6 + 3 unequal charges on the sphere S² with the Coulomb repulsion 1/r

9 classical particles lie on the unit sphere in ℝ³: 6 of kind A with charge q = 1 and 3 of kind B with charge q = 6. A pair at chord distance r has the energy qq′ times 1/r. Enclose the lowest total energy E₀.

Bounds are rounded outwards (lower ones down, upper ones up). Unless stated otherwise, gaps come from the printed bounds.

With t = x·y = 1 − r²/2, two unit charges have f(t) = 1/(2 − 2t)^(1/2). The zonal polynomials of S² are P₁ = t, P₂ = (3t² − 1)/2, P₃ = (5t³ − 3t)/2, P₄ = (35t⁴ − 30t² + 3)/8, … By the addition theorem, Σ_ij z_i z_j P_k(t_ij) ≥ 0 for any weights z.

First take z = q. Then any h = Σ c_k P_k ≤ f with c₁, c₂, … ≥ 0 gives E₀ ≥ [576c₀ − 114h(1)]/2, as Σq = 24 and Σq² = 114. That is the Delsarte–Yudin problem for M = 96/19 ≈ 5.053 equal particles. If their low multipoles vanished, a particle's partners would have Σ t^j = M⟨t^j⟩ − 1, with the uniform average ⟨t^j⟩, that is −1, 0.6842, −1, … The best h of degree m touches f at the nodes t of their Gauss or Radau rule, with weights w, and proves 57 Σ w f. The table uses the unrounded t and w.
m | t (w) | f(t) | lower bound
1 | −0.247 (4.05) | 0.6333 | 146.28
2 | −1 (0.65), −3/29 (3.4) | 0.5000, 0.6731 | 149.10

A single h touches f at the same t for all pairs, whatever their charges. Instead give pairs of the kinds a and b their own h_ab = c_ab + Σ G_k[a, b] P_k ≤ f. If the matrices G_k are positive semidefinite, each multipole term T_k = ½ Σ_ij q_i q_j G_k[a_i, a_j] P_k(t_ij) is nonnegative, and E is a constant plus Σ_pairs qq′(f − h_ab) + Σ T_k. A certificate of degree 3, checked in interval arithmetic, is
h_AA = 0.82107 + 0.5831 P₁ + 0.3861 P₂ + 0.1967 P₃
h_AB = 0.78445 + 0.41 P₁ + 0.1559 P₂ + 0.0304 P₃
h_BB = 0.72721 + 0.2883 P₁ + 0.063 P₂ + 0.0047 P₃
The G_k pass an exact positivity test, with determinants 7.7×10⁻⁶, 1.9×10⁻⁵, 3.3×10⁻⁷. The constant is qq′c_ab for each pair, less ½q² Σ_k G_k[a, a] for each particle:
E₀ ≥ 15 × 0.82107 + 108 × 0.78445 + 108 × 0.72721 − 3 × 1.1659 − 54 × 0.356 = 152.85363.

Semidefinite programs give the best certificates. The middle columns are the dual optimum's nearest shell with at least 0.05 partners, as t (partners), and are uncertified.
degree | A around A | A around B | B around B | lower bound | seconds
1 | 0.11 (5) | −0.122 (6) | −0.414 (2) | 147.57 | 0.05
2 | 0.462 (3.28) | 0.096 (5.14) | −0.457 (2) | 151.86 | 0.07
3 | 0.639 (2.68) | 0.097 (4.96) | −0.433 (2) | 152.856 | 0.1
4 | 0.646 (2.16) | 0.156 (4.69) | −0.411 (1.8) | 153.273 | 0.1
7 | 0.647 (1.74) | 0.206 (4.43) | −0.406 (1.54) | 153.510 | 0.3
14 | 0.651 (1.69) | 0.207 (4.46) | −0.412 (1.54) | 153.512 | 0.5

The best of 800 numerical descents (point group D3h) has its nearest pairs in these ranges (up to four in a row).
pairs | t (partners) | energy of all such pairs
A around A | 0.63 (2), −0.51 (1), −0.88 (2) | 11.81204
A around B | 0.25 (4), −0.5 (2) | 79.51815
B around B | −0.5 (2) | 62.35383
So 153.512 ≤ E₀ ≤ 153.685. Relative to the correlation energy (the 77.32 saved over random positions), the gap is 5.9% with a single h of degree 2, and with matrices 7.9% at degree 1, 2.4% at 2, 1.1% at 3, 0.53% at 4, 0.23% at 7 and 0.22% at 14.

From unrounded values, the last gap comes from T₃ (28%), T₄ (22%), T₂ (21%), f − h on AB pairs (12%) and other terms, each no larger (17% in all). In the degree-14 certificate, the top eigenvectors of G₁, G₂, …, times the charges, weight a B 4.02, 2.25, 0.51, −0.91, −1.66 times as much as an A, against the charge ratio 6.